Saturation field of competing exchange on a modulated body-centred cubic lattice, J = (−1, 0.4, 1)

Spins 1/2 sit on an infinite body-centred cubic lattice with a periodic pattern of couplings. Its 3D cell has three sites (A1 to A3), and A3(−1,0,0) is A3 shifted by (−1,0,0) cells. Each cell's twelve bonds form three symmetry classes:
class 1, J₁ = −1: A1–A2, A1–A3, A2–A3(−1,0,0) (making chains)
class 2, J₂ = 0.4: A1–A2(0,0,1), A1–A2(0,1,1), A1–A3(0,1,0), A1–A3(0,1,1), A2–A3(−1,1,0), A2–A3(−1,0,−1) (making a connected net)
class 3, J₃ = 1: A1–A1(1,0,0), A2–A2(1,0,0), A3–A3(1,0,0) (making chains)
H = Σ J Sᵢ·Sⱼ − h Σ Sᶻᵢ counts each bond once, with ħ = 1. Bound h*, the least h at which the fully polarized state is a ground state.

Bounds are rounded outwards (lower ones down, upper ones up). Gaps and percentages come from the printed bounds.

Let p₁, p₂, p₃ average the singlet projector Π = 1/4 − S·S by class, and n average ν = 1/2 − Sᶻ. A cell's energy exceeds the polarized state's by 3p₁ − 2.4 p₂ − 3p₃ + 3hn. Since 0 ≤ Πᵢⱼ ≤ νᵢ + νⱼ, and the antiferromagnetic couplings sum to 3.6 at A1, h* ≤ 3.6.

Give a magnon, or one flipped spin, the amplitudes u = 1, 1, 0 on A1, A2, A3, changing sign with each step along the first or third axis. A bond's Π is then (Δu)²/2, and by class Σ(Δu)² is 2 × 1² = 2, 4 × 1² + 2 × 2² = 12 and 2 × 2² = 8. So h* ≥ (−2 + 0.4 × 12 + 8)/(2 × 2) = 27/10 = 2.7.

Each of these optimized states lies below the polarized one for h under its entry, by interval arithmetic.
state | h* ≥
twelve unentangled spins, repeated by (1,0,1) (1,0,−1) (1,−2,−1), with n = 0.06 | 2.520
one 12-site cluster, repeated by (3,0,−1) (1,0,1) (0,1,0), with n = 0.06 | 2.525
one 12-site cluster joined by three 4-site gates, repeated by (3,0,−1) (1,0,1) (0,1,0), with n = 0.06 | 2.528
A search for compact bound states of two, three or four magnons found none that beats one magnon.

Spread the coefficients of 3p₁ − 2.4 p₂ − 3p₃ + 3hn over a cluster to make an operator W, perhaps with added terms whose weights cancel over equivalent places. If W ≥ 0, then summing its symmetry copies shows that no state lies below the polarized one, so h* ≤ h. Here are six of 50 clusters tried with tuned weights, each the best trade-off of bound and simplicity in its size range, except V, picked as a weaker contrast:
I, A1 with two of its eight neighbours and three further sites: A1, A2, A3, A1(0,−1,−1), A2(1,0,0), A3(−1,0,0)
II, a square with four of its 20 neighbours: A1, A2, A2(1,0,0), A3, A3(0,1,0), A1(0,−1,−1), A1(0,0,−1), A3(0,0,−1)
III, a square with six of its 20 neighbours: A1, A2, A2(1,0,0), A3, A3(0,1,0), A1(0,−1,−1), A1(0,0,−1), A3(0,0,−1), A1(1,0,0), A3(−1,0,0)
IV, a square with eight of its 20 neighbours: A1, A2, A2(1,0,0), A3, A3(0,1,0), A1(0,−1,−1), A1(0,0,−1), A3(0,0,−1), A1(1,0,0), A3(−1,0,0), A1(1,0,−1), A3(−1,0,−1)
V, a class-3 bond with ten of its 14 neighbours: A1, A1(1,0,0), A3, A2(1,0,0), A3(0,1,0), A2(1,0,1), A3(0,1,1), A2(1,1,1), A2, A3(1,0,0), A1(−1,0,0), A1(2,0,0)
VI, a square with ten of its 20 neighbours: A1, A2, A2(1,0,0), A3, A1(1,0,0), A3(−1,0,0), A2(0,0,1), A2(1,0,1), A3(0,1,0), A1(0,−1,−1), A1(0,0,−1), A3(0,0,−1), A1(1,0,−1), A3(−1,0,−1)
The table has the best h at which a search by Newton's method certified each, to 0.001, with the number of free weights in brackets.
cluster | sites | equal weights | tuned weights | added pair terms | added three-site terms | gap relative to 2.700 | seconds
I | 6 | 3.745 | 2.825 (4) | 2.824 (8) | 2.824 (16) | 4.6% | 0.8
II | 8 | 7.934 | 2.795 (8) | 2.763 (22) | 2.752 (44) | 1.9% | 2
III | 10 | 3.627 | 2.766 (11) | 2.745 (33) | 2.745 (85) | 1.7% | 3
IV | 12 | 3.262 | 2.757 (14) | 2.707 (52) | not run | 0.26% | 5
V | 12 | 4.098 | 2.766 (13) | 2.741 (47) | not run | 1.5% | 10
VI | 14 | 3.397 | 2.757 (18) | 2.705 (74) | not run | 0.19% | 37

At h = 2.77, number the sites of III from 1 to 10 and share out these weights evenly:
Π, class 1, total 3: 1.44 over 1–2, 3–4; 0.59 over 1–4; 0.32 over 2–10, 3–9; 0.65 over 7–8
Π, class 2, total −2.4: −0.56 over 1–5, 4–6; −0.48 over 2–6, 3–5; −1.13 over 2–7, 3–8; −0.23 over 5–7, 6–8
Π, class 3, total −3: −1.01 over 1–9, 4–10; −1.99 over 2–3
ν, total 8.31: 0.9 over 1, 4; 4.72 over 2, 3; 0.96 over 5, 6; 0.82 over 7, 8; 0.91 over 9, 10
With 1 to 6 flipped spins, W's lowest levels are 0.00038, 0.0044, 0.0021, 0.13, 0.49, 0.87, and no other sector of flipped spins goes below the least of them. Interval Cholesky factorization proves W ≥ 0.00037 outside the polarized state, where it vanishes, so h* ≤ 2.77. The table's 2.766 comes from a separate certificate at that h, with the weights tuned to seven decimals.

The best upper bound is the table's entry for VI with added pair terms, whose certificate isn't printed. So 2.700 ≤ h* ≤ 2.705. Cluster VI closes 99% of the distance from 3.6 to 2.700. No state tried beats the single magnon's 2.700, but the bounds leave room for one.